Casimir bounds for Ni₁₀ as a 10-site fragment of the square lattice

All 10 sites are Ni²⁺ (s = 1). H = Σ J Sᵢ·Sⱼ over 12 bonds (model values, cm⁻¹):
J = 12 on 1–3, 2–3, 2–6, 3–4, 3–7, 4–5, 4–8, 5–9, 6–7, 7–8, 8–9, 8–10
Bound E₀, the lowest of its 59,049 energies, by splitting H into solvable pieces.

Bounds, including those in the coupled state's steps, are rounded outwards (lower ones down, upper ones up). Gaps, the slack and its shares come from the printed numbers.

If H is a sum of pieces, E₀ is at least the sum of their lowest eigenvalues. S(A) sums the spins on the sites A, so S(A)² = Σ s(s+1) + 2Σ Sᵢ·Sⱼ. Two such spins of sizes a and b, coupled to c (written a ⊗ b → c), have S(A)·S(B) = [c(c+1) − a(a+1) − b(b+1)]/2. Images are under (1 10)(2 9)(3 8)(4 7)(5 6).

Minimizing each bond, E₀ ≥ −12×12×1×(1 + 1) = −288. That would need S₃·S(1,2,4,7) = −4×2 = −8, below its minimum −5.

A star is a site with some of its neighbours. A linear program shares the couplings among stars:
  12 S₃·S(1,2,4,7) ≥ −12×1×(4 + 1) = −60; likewise S₈·S(4,7,9,10)
  12 S₅·S(4,9) ≥ −12×1×(2 + 1) = −36; likewise S₆·S(2,7)
So E₀ ≥ −2×60 − 2×36 = −192. Bicliques such as S(2,7)·S(3,6) gain nothing.

Any state's mean energy bounds E₀ from above. A collinear state with 3, 5, 6, 8 down satisfies every bond and gives −12×12 = −144. In a coupled state Sᵢ acts as gᵢS(A) (projection theorem), with g = 1 at first. Joining A to B adds the energy K times the product S(A)·S(B), where K = Σ J gᵢgⱼ over the bonds between them:
  Align S(4,9,10) to 3: g = 1/3.
  S(4,9,10) with S₅, 3 ⊗ 1 → 2: product (6 − 12 − 2)/2 = −4, K = 2×12×(1/3) = 8, energy −32; g scales by (12 − 4)/6 = 4/3 and −1/3.
  S(4,5,9,10) with S₇, 2 ⊗ 1 → 3: product (12 − 6 − 2)/2 = 2, K = 0, energy 0; g scales by (6 + 2)/12 = 2/3 and 1/3.
  S(4,5,7,9,10) with S₈, 3 ⊗ 1 → 2: product (6 − 12 − 2)/2 = −4, K = 3×12×(8/27) + 12×(1/3) = 44/3, energy −176/3; g scales by (12 − 4)/6 = 4/3 and −1/3.
  S₂ with S(4,5,7,8,9,10), 1 ⊗ 2 → 3: product (12 − 2 − 6)/2 = 2, K = 0, energy 0; g scales by (2 + 2)/12 = 1/3 and 2/3.
  S(2,4,5,7,8,9,10) with S₆, 3 ⊗ 1 → 2: product (6 − 12 − 2)/2 = −4, K = 12×(1/3) + 12×(8/27) = 68/9, energy −272/9; g scales by (12 − 4)/6 = 4/3 and −1/3.
  S₁ with S(2,4…10), 1 ⊗ 2 → 3: product (12 − 2 − 6)/2 = 2, K = 0, energy 0; g scales by (2 + 2)/12 = 1/3 and 2/3.
  S(1,2,4…10) with S₃, 3 ⊗ 1 → 2: product (6 − 12 − 2)/2 = −4, K = 12×(1/3) + 12×(8/27) + 12×(512/2187) + 12×(64/243) = 9860/729, energy < −54.1015.
So E₀ ≤ −32 − 176/3 − 272/9 − 54.1015 < −174.99, with S = 2.

method | certified E₀ | relative gap to −183.57
12 bonds | ≥ −288.00 | 57%
+ 34 stars | ≥ −192.00 | 4.6%
+ 3 bicliques | ≥ −192.00 | 4.6%
+ mixtures of S(A)², S(B)², S(A)·S(B) (0.5 s) | ≥ −192.00 | 4.6%
SDP, ⟨O†O⟩ ≥ 0 for O linear in the spins (25 moments, <0.1 s) | ≥ −288.01 | 57%
SDP, O quadratic (560 moments, 0.3 s) | ≥ −184.58 | 0.55%
collinear | ≤ −144.00 | 22%
coupled | ≤ −174.99 | 4.7%
matrix-product state (71 multiplets kept, S = 2, 0.7 s) | ≤ −183.57 | 0

Uncertified ⟨Sᵢ·Sⱼ⟩, averaged over images, in the matrix-product state (coupled state in brackets): −1.306 (−1.259) on 1–3, −1.204 (−1.185) on 2–3, −1.510 (−1.333) on 2–6, −1.099 (−1.135) on 3–4, −1.178 (−1.119) on 3–7, −1.351 (−1.259) on 4–5. The last split's slack, −183.57 + 192 = 8.43, divides among its pieces by how far their means in that state (from unrounded correlations) exceed their minima:
piece | mean | minimum | share with images
12 S₃·S(1,2,4,7) | −57.45 | −60 | 60%
12 S₅·S(4,9) | −34.34 | −36 | 39%
Rounding makes the shares total 99%.